A Delsarte–Yudin test of the axes through an eigenspace embedding of the affine polar graph VO⁻(6, 2) as a ground state of 1/r on ℝP²⁶

N = 64 undirected axes in ℝ²⁷ act as classical particles. Two at an angle θ have the distance r = sin θ. The energy E sums 1/r over all 2016 pairs, and E₀ is its minimum. The candidate is the axes through the vertices of the affine polar graph VO⁻(6, 2), which is distance-regular with intersection array {27, 16; 1, 12}, projected on the eigenspace −5 of its adjacency matrix and normalized.

Bounds are rounded outwards (lower ones down, upper ones up). Unlike other decimals, differences from a bound (also as percentages) use its printed value.

A vertex has 27, 36 others at graph distances 1, 2. The eigenvalue equation for the inner products t_i at distance i reads 27t₁ = −5, 1 + 10t₁ + 16t₂ = −5t₁, so they are −5/27, 1/9. Their squares sum to 64/27 over all vertices, which confirms the dimension 64/(64/27) = 27. For axes these inner products are squared.

With t = cos²θ, a pair has f(t) = 1/(1 − t)^(1/2). The zonal polynomials of ℝP²⁶ are P₁ = (27t − 1)/26, P₂ = (899t² − 174t + 3)/728, P₃ = (2387t³ − 1023t² + 93t − 1)/1456, … Decimals are calculated from unrounded values, and then rounded.
t | partners n | f | P₁ | P₂ | P₃
1/81 | 36 | 1.00623059 | −1/39 | 811/597051 | −109/48361131
25/729 | 27 | 1.01760079 | −1/351 | −0.0026234 | 0.00074346
So E/N = ½ Σ n f = 31.8497613. The candidate's structure factors S_k = 1 + Σ n P_k are S₁ = 0, S₂ = 0.97807, S₃ = 1.0200, so it's a 1-design. Any configuration's S_k are sums of squares, and for h = Σ c_k P_k,
2E/N = 64c₀ − h(1) + Σ n (f − h) + Σ_(k≥1) c_k S_k.
A bound needs h ≤ f and c₁, c₂, … ≥ 0.

Interpolating f at its own 1/81, 1/81, 25/729, 25/729 gives Newton coefficients 1.00623059, 0.509404236, 0.394134473, 0.339471057, and h = 1.02016206 + 0.565599182 P₁ + 0.420764888 P₂ + 0.20706739 P₃. It proves E₀/N ≥ 31.5383, and misses the candidate by (c₂S₂ + c₃S₃)/2 ≈ 0.311.

With S₁ = 0 the 63 partners have the mean t = 37/1701, so Jensen's inequality suggests a tangent nearby. At t = 1/46, f = 1.01105006 and f′ = 0.516758919, so the tangent is h = 1.01895539 + 0.4976197 P₁. The slack f − h = (t − 1/46)² f⁽²⁾(ξ)/2 is nonnegative, like every derivative of f. Hence E₀/N ≥ (64c₀ − h(1))/2 ≈ (64 × 1.01895539 − 1.51657509)/2, and
31.84828 ≤ E₀/N ≤ 31.84977.

These bounds differ by 0.00149, which is 0.52% of the 0.286 saved over random positions. Of the slack, 42.3% comes from t = 1/81 and 57.7% from t = 25/729. The candidate is not a ground state: numerical descent reaches a verified E/N ≤ 31.84898, which is below the candidate's E/N by 0.000781, or 52% of the gap. So 31.84828 ≤ E₀/N ≤ 31.84898.